Raising a lower bound one operator at a time: one S–F σ bond and three lone pairs of the anion FS[S-]

The anion FS₂⁻ (SMILES FS[S-], with its heavy atoms numbered from the left). Bond lengths in Å: F–S2 1.83. We keep 8 electrons in 5 delocalized RHF/6-31G orbitals, named by their main parts, and freeze the other 34. Filled in the mean field: 1 = σ(F–S2) + s(S2), 2 = σ(F–S2) − s(S2), 3 = p(F), 4 = p(S2). Empty: 5 = σ*(F–S2).

Let a_p and b_p remove an up and a down electron from orbital p, and E_pq = a_p†a_q + b_p†b_q. Then H = Σ h_pq E_pq + ½ Σ (pq|rs) (E_pq E_rs − δ_qr E_ps) is defined by these rounded integrals, with h_pq = h_qp and (pq|rs) = (qp|rs) = (rs|pq). Any others are set to zero. That can drop small repulsion integrals, apart from their mean field, which we add to h. With that and the rounding, this H is only a model of the active space. Energies are in millihartree.
h11 = −3801, h22 = −3350, h33 = −3631, h44 = −2787, h55 = −2848, h12 = −414, h15 = −91, h25 = −408, h34 = 227
(11|11) = 554, (11|22) = 479, (11|33) = 504, (11|44) = 410, (11|55) = 463, (22|22) = 490, (22|33) = 443, (22|44) = 405, (22|55) = 433, (33|33) = 797, (33|44) = 325, (33|55) = 421, (44|44) = 458, (44|55) = 388, (55|55) = 436
(12|12) = 164, (13|13) = 32, (14|14) = 47, (15|15) = 92, (23|23) = 24, (24|24) = 48, (25|25) = 112, (34|34) = 65, (35|35) = 15, (45|45) = 21
(11|12) = 74, (11|15) = −4, (11|25) = 83, (11|34) = −29, (22|12) = 18, (22|15) = 35, (22|25) = 25, (22|34) = −17, (33|12) = 201, (33|15) = 104, (33|25) = 170, (33|34) = −157, (44|12) = −50, (44|15) = −36, (44|25) = −19, (44|34) = 38, (55|12) = 36, (55|25) = 30, (55|34) = −13
(12|15) = 67, (12|25) = 111, (12|34) = −78, (13|14) = 13, (13|23) = 21, (13|24) = −19, (13|35) = 12, (13|45) = −13, (14|23) = −12, (14|24) = −39, (14|35) = −10, (14|45) = −12, (15|25) = 39, (15|34) = −50, (23|24) = 4, (23|35) = 15, (23|45) = −7, (24|35) = −3, (24|45) = 2, (25|34) = −60, (35|45) = 2

E₀ is the lowest energy of this finite-basis H for N↑ = 4 up and N↓ = 4 down electrons. Write u_p = a_p†a_p and d_p = b_p†b_p for the occupations. ⟨H⟩ is linear in the moments, the expectation values of normal-ordered products, which make up the reduced density matrices (RDMs). As H is real, we can take the state to be real, so that a product and its adjoint have the same moment. We also average every state over exchanging up and down, so that ⟨d1⟩ = ⟨u1⟩ and so on. Minimizing ⟨H⟩ over all values of the moments that meet a chosen set of necessary conditions is a semidefinite program, and gives a lower bound (the variational 2-RDM method, or bootstrap).

The N-representability conditions that we impose are:
- Sum rules: ⟨(N↑ − 4)X⟩ = ⟨(N↓ − 4)X⟩ = 0, where X is 1, a_p†a_q or b_p†b_q.
- Box bounds: a product of occupations has a moment between 0 and 1, and any other moment is within ±0.5.
- ⟨A†A⟩ ≥ 0 for each single operator A that is a product of one or two creators or annihilators.
- The square O†O has ⟨O†O⟩ ≥ 0 for every real combination O of the operators in a chosen basis, so that their moment matrix ⟨A†B⟩ is positive semidefinite. It has a block for each way of changing N↑ and N↓, up to exchanging them: a†a (with b†b and 1), a†b, aa, ba, a†a†, a†b†, a and a†. Complete blocks give the P (pair), Q (hole pair) and G (particle–hole) conditions. With only two holes, Q alone would already be exact.

This H is small enough to diagonalize, so we do that first. To make a trial state, we take the main kets of the exact lowest state, and optimize and round their amplitudes. This trial state, which we don't normalize, gives an upper bound. In its kets, pq creates the singlet pair a_p†b_q† + a_q†b_p†, and pp creates a_p†b_p†.
ψ = 200|11 22 33 44⟩ − 22|11 33 44 55⟩ − 10|22 33 44 55⟩ − 7|11 22 33 55⟩ + 7|12 33 44 55⟩ − 4|15 22 33 44⟩ − 3|11 25 33 44⟩
Its energy is U ≈ −15355.449, and its correlation energy, counted from its first ket, is 20. The orbitals hold 1.99, 1.97, 2.00, 2.00 and 0.04 electrons. By the gap we mean U minus the lower bound, and by a gain or loss a rise or fall of the lower bound. We also solve with complete blocks beforehand, and use that bound and E₀ to judge our progress and decide when to stop.

We start with the operators that come nearest to annihilating ψ, those whose ⟨A†A⟩ in ψ is under 0.7 times its average over all states with this number and spin:
Block a†a: all but the constant, u1, u2, u3, u4, a5†a1, a5†a2, a5†a3, a5†a4, d1, d2, d3, d4, b5†b1, b5†b2, b5†b3 and b5†b4
Block a†b: all but a5†b1, a5†b2, a5†b3 and a5†b4
Block aa: a5a1, a5a2, a5a3, a5a4
Block ba: b5a1, b5a2, b5a3, b5a4, b1a5, b2a5, b3a5, b4a5, b5a5
Block a†b†: all but a5†b5†
Block a: a5
Block a†: all but a5†
The bound is then −15728.

At each step we look for single operators or small groups that would rule out the current minimizer, and shortlist them, mainly by cheap estimates that use ψ. We try each candidate by solving again, and keep the one that raises the bound most per operator. Those that we show or work through are picked afterwards: the winner, and a sample that favours large gains and violations. Choices are made before rounding, and ties or very near ties are broken arbitrarily. Gains, losses and computed bounds follow from the rounded gaps, so a very small gain or loss shows as zero. Moments, matrix entries, weights and other diagnostics are each rounded from unrounded values, so they can disagree in the last digits, or show as zero when small. Numbers are computed in floating point unless they are called proved. Proved bounds are rounded outwards, and the windows between them come from the printed numbers, as do percentages. By the minimizer we mean the optimal moments, taken near their analytic centre if they aren't unique.

The dual solution is a certificate: it writes ⟨H⟩ as the bound plus nonnegative terms, such as weighted squares. A term's slack is its value in ψ, so the slacks add up to the gap and show where the bound, or ψ, falls short. In a tight certificate, an operator's square can therefore have a large weight only if the operator nearly annihilates ψ. A certificate's split into squares isn't unique, so squares that we quote in different places can come from different splits.

Step 1. The gap is 373. We try 31 candidates, and show 7.
Terms with most slack, taking at most one from each block: 224(0.5 + ⟨a2†b2†b5a5⟩) has 88; 184(0.5 + ⟨a1†b1†b5a5⟩) has 83; 156(0.5 + ⟨a1†b2†b5a5⟩) has 73.
(a) The minimizer has ⟨u5⟩ = 0.93 (0.02 in ψ) and ⟨a1†b2†b5a5⟩ = −0.5 (−0.03 in ψ; coefficient 156 in ⟨H⟩). For A = a5†b5†, B = a1†b2† and C = a2†b1†,
⟨A†A⟩ = 1 − 2⟨u5⟩ + ⟨u5d5⟩ = 0
⟨A†B⟩ = ⟨a1†b2†b5a5⟩ = −0.5, ⟨B†B⟩ = 1 − ⟨u1⟩ − ⟨u2⟩ + ⟨u1d2⟩ = 0.00
⟨A†C⟩ = ⟨a1†b2†b5a5⟩ = −0.5, ⟨B†C⟩ = ⟨a1†b2†b1a2⟩ = 0.00, ⟨C†C⟩ = 1 − ⟨u1⟩ − ⟨u2⟩ + ⟨u1d2⟩ = 0.00
So O = A + 0.7B + 0.7C has ⟨O†O⟩ = −1.4, against 0.89 in ψ.
Adding a5†b5† would constrain ⟨a2†b2†b5a5⟩, ⟨a1†b1†b5a5⟩, ⟨a1†b2†b5a5⟩, ⟨a4†b4†b5a5⟩ and 2 more, whose box-bound terms have slack 88 + 83 + 73 + 20 + 19 = 283. It gains 323.
(b) The minimizer has ⟨u1u5⟩ = 0.92 (0.01 in ψ), ⟨a1†b2†b5a5⟩ = −0.5 (−0.03 in ψ; coefficient 156 in ⟨H⟩), ⟨u2u5⟩ = 0.89 (0.01 in ψ), ⟨u2⟩ = 0.97 and ⟨u5⟩ = 0.93. For O = b1†b5 + 0.9 a5†a2,
⟨O†O⟩ = [⟨u5⟩ − ⟨u1u5⟩] + 0.81[⟨u2⟩ − ⟨u2u5⟩] + 1.8⟨a1†b2†b5a5⟩ = 0.01 + 0.06 − 0.90 = −0.83, against 0.74 in ψ.
Adding a5†a2 would constrain ⟨a2†b2†b5a5⟩ and ⟨a1†b2†b5a5⟩, whose box-bound terms have slack 88 + 73 = 161. It gains 190.
Gains from other candidates: the constant → 1; b5†b3 → 32; a5†b2 → 171; a5†b3 → 17; b3a3 and b4a4 → 18.
We keep a5†b5†, which puts a pair into σ*(F–S2). The new certificate has a5†b5† in the square of a2†b2† + 0.82 a1†b1† + 0.63 a5†b5† + 0.35 a1†b2† + …, with weight 178, and its cross terms with a5†b5† supply all of the coefficient 224 of ⟨a2†b2†b5a5⟩ in ⟨H⟩.

Step 2. The gap is 49.9. We try 23 candidates.
Slack in each block or other part of the certificate, leaving out any that rounds to zero: a†a 14, a†b† 36.
Terms with most slack: the square of a2†b2† + 0.79 a1†b1† + 0.69 a5†b5† + 0.36 a1†b2† + … with weight 144 has 36.
As a check, we then solve for each operator not yet in block a†a, with these gains: the constant → 0.3; u1 → 0.3; u2 → 0.3; u3 → 28.5; u4 → 20.5; a5†a1 → 2.1; a5†a2 → 3.2; a5†a3 → 16.6; a5†a4 → 14.0; d1 → 0.3; d2 → 0.3; d3 → 28.5; d4 → 20.5; b5†b1 → 2.1; b5†b2 → 3.2; b5†b3 → 16.6; b5†b4 → 14.0.
The best of these is also the best of our candidates. We keep u3, which counts the up electrons in p(F).

Step 3. The gap is 21.41. We try 21 candidates.
Terms with most slack: the square of a1†a5 + 0.97 a2†a1 + 0.96 a2†a5 + 0.66 a1†a2 + … with weight 167 has 12; the square of a2†b2† + 0.79 a1†b1† + 0.31 a1†b5† + 0.31 a5†b1† + … with weight 366 has 6.
As a check, we then solve for each operator not yet in block a†a, with these gains: the constant → 17.02; u1 → 12.88; u2 → 15.59; u4 → 15.76; a5†a1 → 1.37; a5†a2 → 4.05; a5†a3 → 1.54; a5†a4 → 0.03; d1 → 13.82; d2 → 15.38; d3 → 12.72; d4 → 17.09; b5†b1 → 2.38; b5†b2 → 7.82; b5†b3 → 1.54; b5†b4 → 0.03.
The best of these is also the best of our candidates. We keep d4, which counts the down electrons in p(S2). To see why d4 and u3 go together, note that d4|11 22 33 44⟩ = u3|11 22 33 44⟩. So this ket of ψ is annihilated by d4 − u3. Its square averages to 0.001 in ψ, against 1.0 for d4 alone. The new certificate has d4 in the square of u3 − 0.97 d4 + 0.85 a1†a5 − 0.56 d5 + …, with weight 252.

If a square averages to −v at the minimizer, forcing it up to zero should raise the bound by about kv²/2, where k is its stiffness. A new operator often gains more than that, since it allows other squares too. One extra solve gives the stiffness of every square: 1/k = gᵀ(∇²Φ)⁻¹g, where g is the gradient of that average with respect to the independent moments, and Φ = −μ Σ log det is the interior-point solver's barrier, summed over the blocks and scalar inequalities, at the central path's point with μ = gap/200. These estimates can be a poor guide, so we leave them out at steps where box bounds account for much of the gap.

Step 4. The gap is 4.32. We try 21 candidates, and show 7.
Terms with most slack: the square of u3 − 0.97 d4 + 0.84 a1†a5 + 0.56 a1†a2 + … with weight 250 has 2.6; the square of a2†b2† + 0.92 a1†b1† + 0.24 a4†b4† + 0.22 a3†b3† + … with weight 484 has 0.8.
(a) The minimizer has ⟨u2u5⟩ = 0.021 (0.005 in ψ) and ⟨u2a1†a5⟩ = −0.011 (−0.018 in ψ; coefficient −304 in ⟨H⟩). For A = a2†a5, B = a3†a4, C = a2†a1 and D = b5†b2,
⟨A†A⟩ = ⟨u5⟩ − ⟨u2u5⟩ = 0.01692
⟨A†B⟩ = −⟨a2†a4†a5a3⟩ = 0.00206, ⟨B†B⟩ = ⟨u4⟩ − ⟨u3u4⟩ = 0.0050
⟨A†C⟩ = ⟨a1†a5⟩ − ⟨u2a1†a5⟩ = −0.0052, ⟨B†C⟩ = ⟨a1†a3†a4a2⟩ = 0.0021, ⟨C†C⟩ = ⟨u1⟩ − ⟨u1u2⟩ = 0.0169
⟨A†D⟩ = ⟨a2†b2†b5a5⟩ = −0.1188, ⟨B†D⟩ = ⟨a2†b3†b4a5⟩ = 0.0009, ⟨C†D⟩ = ⟨a1†b5†b2a2⟩ = −0.0022, ⟨D†D⟩ = ⟨u2⟩ − ⟨u2u5⟩ = 0.962
So O = A − 0.5B + 0.4C + 0.12D has ⟨O†O⟩ = −0.0012, against 0.0034 in ψ.
Adding b5†b2 would give the enlarged matrix the lowest eigenvalue −0.0042, whose eigenvector's square has stiffness 180000, which suggests a gain of 1.6. It gains 2.20.
(b) The minimizer has ⟨u5⟩ = 0.038 (0.019 in ψ) and ⟨u2u3⟩ = 0.978 (0.987 in ψ). For A = a2†a3†, B = a3†a5† and C = a1†a3†,
⟨A†A⟩ = 1 − ⟨u2⟩ − ⟨u3⟩ + ⟨u2u3⟩ = 0
⟨A†B⟩ = ⟨a2†a5⟩ − ⟨u3a2†a5⟩ = 0.005, ⟨B†B⟩ = 1 − ⟨u3⟩ − ⟨u5⟩ + ⟨u3u5⟩ = 0
⟨A†C⟩ = −⟨a1†a2⟩ + ⟨u3a1†a2⟩ = −0.003, ⟨B†C⟩ = ⟨a1†a5⟩ − ⟨u3a1†a5⟩ = 0.004, ⟨C†C⟩ = 1 − ⟨u1⟩ − ⟨u3⟩ + ⟨u1u3⟩ = 0
So O = A − B + 0.9C has ⟨O†O⟩ = −0.023, against 0 in ψ.
Adding a1†a3†, a2†a3† and a3†a5† would give eigenvalue −0.0079 and stiffness 74000, so we expect 2.3. They gain 3.90.
Gains from other candidates: the constant → 1.14; a5†a2 → 1.63; d2 → 1.46; d3 → 0.94; b5†b1 and b5†b2 → 3.65.
We keep b5†b2, which moves an electron from σ(F–S2) − s(S2) to σ*(F–S2). Note that a2†a5|11 33 44 55⟩ = b5†b2|11 22 33 44⟩. These kets have amplitudes −22 and 200 in ψ, so they cancel in a2†a5 + 0.11 b5†b2. Its square averages to 0.0014 in ψ, against 0.013 for a2†a5 alone.

Step 5. The gap is 2.115. We try 19 candidates, and show 7.
Terms with most slack: the square of a2†a5 + 0.7 u3 − 0.68 d4 + 0.41 a1†a2 + … with weight 372 has 1.4.
The minimizer has ⟨u3a1†a2⟩ = −0.0088 (−0.0058 in ψ; coefficient 720 in ⟨H⟩). For A = a1†a2, B = u2, C = u3 and D = b2†b1,
⟨A†A⟩ = ⟨u2⟩ − ⟨u1u2⟩ = 0.00527
⟨A†B⟩ = 0, ⟨B†B⟩ = ⟨u2⟩ = 0.9850
⟨A†C⟩ = ⟨u3a1†a2⟩ = −0.00880, ⟨B†C⟩ = ⟨u2u3⟩ = 0.98283, ⟨C†C⟩ = ⟨u3⟩ = 0.9978
⟨A†D⟩ = ⟨a1†b1†b2a2⟩ = 0.00617, ⟨B†D⟩ = ⟨d2a1†a2⟩ = −0.00235, ⟨C†D⟩ = ⟨d3a1†a2⟩ = −0.00693, ⟨D†D⟩ = ⟨u1⟩ − ⟨u1u2⟩ = 0.0150
So O = A − 0.4B + 0.4C − 0.3D has ⟨O†O⟩ = −0.00028, against 0.00041 in ψ.
Adding u2 would give eigenvalue −0.0018 and stiffness 280000, so we expect 0.45. It gains 0.943.
Other candidates:
add | lowest eigenvector of the enlarged matrix | eigenvalue −v | eigenvector's square in ψ | k | kv²/2 | gain
u2, b5†b1 | 0.6 a1†a5 + 0.4 u3 + 0.4 a2†a5 + 0.3 a1†a2 + … | −0.0034 | 0.00040 | 240000 | 1.4 | 1.924
u4 | 0.5 u4 − 0.4 a2†a5 − 0.4 a1†a2 + 0.3 b1†b2 + … | −0.0025 | 0.00055 | 150000 | 0.47 | 0.765
d2 | 0.5 u3 + 0.4 a1†a2 − 0.4 d2 + 0.3 b1†b5 + … | −0.0020 | 0.00093 | 280000 | 0.56 | 1.056
b5†b1 | 0.7 a1†a5 + 0.5 a2†a5 + 0.3 u3 + 0.06 b5†b1 + … | −0.0021 | 0.00043 | 580000 | 1.3 | 1.441
a1†a3†, a2†a3† | 0.7 a1†a3† + 0.7 a2†a3† | −0.0020 | 0 | 530000 | 1.1 | 1.096
a1†a3†, a2†a3†, a3†a5† | 0.6 a3†a5† − 0.6 a2†a3† − 0.6 a1†a3† | −0.0041 | 0 | 160000 | 1.3 | 1.929
We keep b5†b1, which moves an electron from σ(F–S2) + s(S2) to σ*(F–S2).

Step 6. The gap is 0.674. We try 18 candidates, and show 9.
Terms with most slack: the square of a2†a5 + 0.79 a1†a5 + 0.6 u3 − 0.57 d4 + … with weight 416 has 0.42.
The minimizer has ⟨u2u4⟩ = 0.981 (0.986 in ψ) and ⟨u4a1†a2⟩ = −0.0044 (−0.0058 in ψ; coefficient −44 in ⟨H⟩). For A = a1†a4† and B = a2†a4†,
⟨A†A⟩ = 1 − ⟨u1⟩ − ⟨u4⟩ + ⟨u1u4⟩ = 0
⟨A†B⟩ = −⟨a1†a2⟩ + ⟨u4a1†a2⟩ = 0.0014, ⟨B†B⟩ = 1 − ⟨u2⟩ − ⟨u4⟩ + ⟨u2u4⟩ = 0
So O = A − B has ⟨O†O⟩ = −0.0028, against 0 in ψ.
Adding a1†a4† and a2†a4† would give eigenvalue −0.0014 and stiffness 340000, so we expect 0.33. They gain 0.463.
Other candidates:
add | eigenvector | −v | in ψ | k | kv²/2 | gain
1 | 0.5 u3 + 0.4 a1†a2 + 0.3 a2†a5 − 0.5 + … | −0.00089 | 0.00010 | 1100000 | 0.44 | 0.540
u2 | 0.5 a1†a2 + 0.5 u3 + 0.4 a1†a5 − 0.3 u2 + … | −0.0010 | 0.00016 | 570000 | 0.29 | 0.483
u4 | 0.5 u4 − 0.4 a2†a5 − 0.4 a1†a2 + 0.4 b1†b2 + … | −0.0015 | 0.00016 | 360000 | 0.41 | 0.510
a5†a4 | 0.5 b4†b5 − 0.4 b3†b5 + 0.4 b4†b2 + 0.04 a5†a4 + … | −0.00063 | 0.00022 | 320000 | 0.064 | 0.111
d2 | 0.5 u3 + 0.5 a1†a2 + 0.4 a2†a5 − 0.3 d2 + … | −0.0010 | 0.00020 | 730000 | 0.37 | 0.461
d3 | 0.5 d3 + 0.5 b1†b2 − 0.4 u3 − 0.4 a1†a2 + … | −0.0012 | 0.00007 | 430000 | 0.31 | 0.498
a1†a3†, a2†a3† | 0.7 a1†a3† + 0.7 a2†a3† | −0.0012 | 0 | 560000 | 0.40 | 0.490
a1†a3†, a2†a3†, a3†a5† | 0.6 a1†a3† + 0.6 a2†a3† − 0.6 a3†a5† | −0.0021 | 0 | 220000 | 0.49 | 0.602
We keep the constant.

With 6 operators added, the bound is −15355.583 and the gap is 0.134. We stop here, because little is left to gain in this way.

To judge what completing one block would gain, we can add up kv²/2 over the negative eigenvectors that it would have at the last minimizer:
block | lowest eigenvalue | Σ kv²/2 | gain
a†a | −0.00023 | 0.022 | 0.058
a†b | 0 | 0 | 0.000
aa | 0.0029 | 0 | 0.000
ba | 0.0006 | 0 | 0.000
a†a† | −0.00037 | 0.039 | 0.066
Completing every block, which gives all of P, Q and G, would leave a gap of 0.068. Adding the T1 and T2 conditions as well, ⟨O†O + OO†⟩ ≥ 0 for every cubic O, would leave 0.068.

Call an orbital full if it holds over 1.5 electrons in ψ, empty if under 0.5, and otherwise half-full. This is what the bound loses when a whole class of operators is taken out of the basis, leaving aside the constant and any linear operators:
takes electrons from | puts them into | operators | loss
full | full | 42 | 1789
empty | full | 12 | 476
empty | empty | 3 | 0.015
full | empty | 2 | 3.05
empty, full | – | 12 | 0.000
empty, empty | – | 1 | 0.000
– | full, full | 16 | 54.0
– | empty, full | 8 | 2.191
– | empty, empty | 1 | 45.2

The sum-of-squares certificate for the conditions that we chose, rounded to rational numbers and verified in exact arithmetic, proves E₀ ≥ −15355.584. These are some of its main squares:
weight | operator | slack
527 | a1†a5 + 0.43 u3 + 0.27 a2†a5 − 0.32 + … | 0.011
481 | a1†b1† + 0.66 a2†b2† + 0.22 a4†b4† + 0.12 a5†b5† + … | 0.0004
435 | a1†b2† + 0.82 a2†b1† + 0.33 a2†b5† + 0.15 a5†b2† + … | 0.002
371 | a2†a5 + 0.86 u3 + 0.74 a1†a2 − 0.86 + … | 0.029
255 | a2†b2† + 0.7 a1†b5† + 0.7 a5†b1† − 0.11 a5†b2† + … | 0.0001
214 | a4†b4† + 0.34 a4†b3† + 0.33 a3†b4† − 0.05 a5†b2† + … | 0.001
Note that u3|11 22 33 44⟩ = |11 22 33 44⟩. So this ket of ψ is annihilated by u3 − 1. Its square averages to 0 in ψ, against 1.0 for u3 alone.
Note that a1†b1†|22 33 44 55⟩ = a5†b5†|11 22 33 44⟩. These kets have amplitudes −10 and 200 in ψ, so they cancel in a1†b1† + 0.05 a5†b5†. Its square averages to 0 in ψ, against 0.0025 for a1†b1† alone.
Since a1†b2† puts an electron into the nearly full σ(F–S2) + s(S2), it nearly annihilates ψ, and its square averages to only 0.0012 there.

With the trial state, we have proved −15355.584 ≤ E₀ ≤ −15355.448, a window of 0.136, or 0.68% of ψ's correlation energy. Our earlier diagonalization gave E₀ ≈ −15355.517, so the lower bound is off by 0.067 and the upper by 0.069.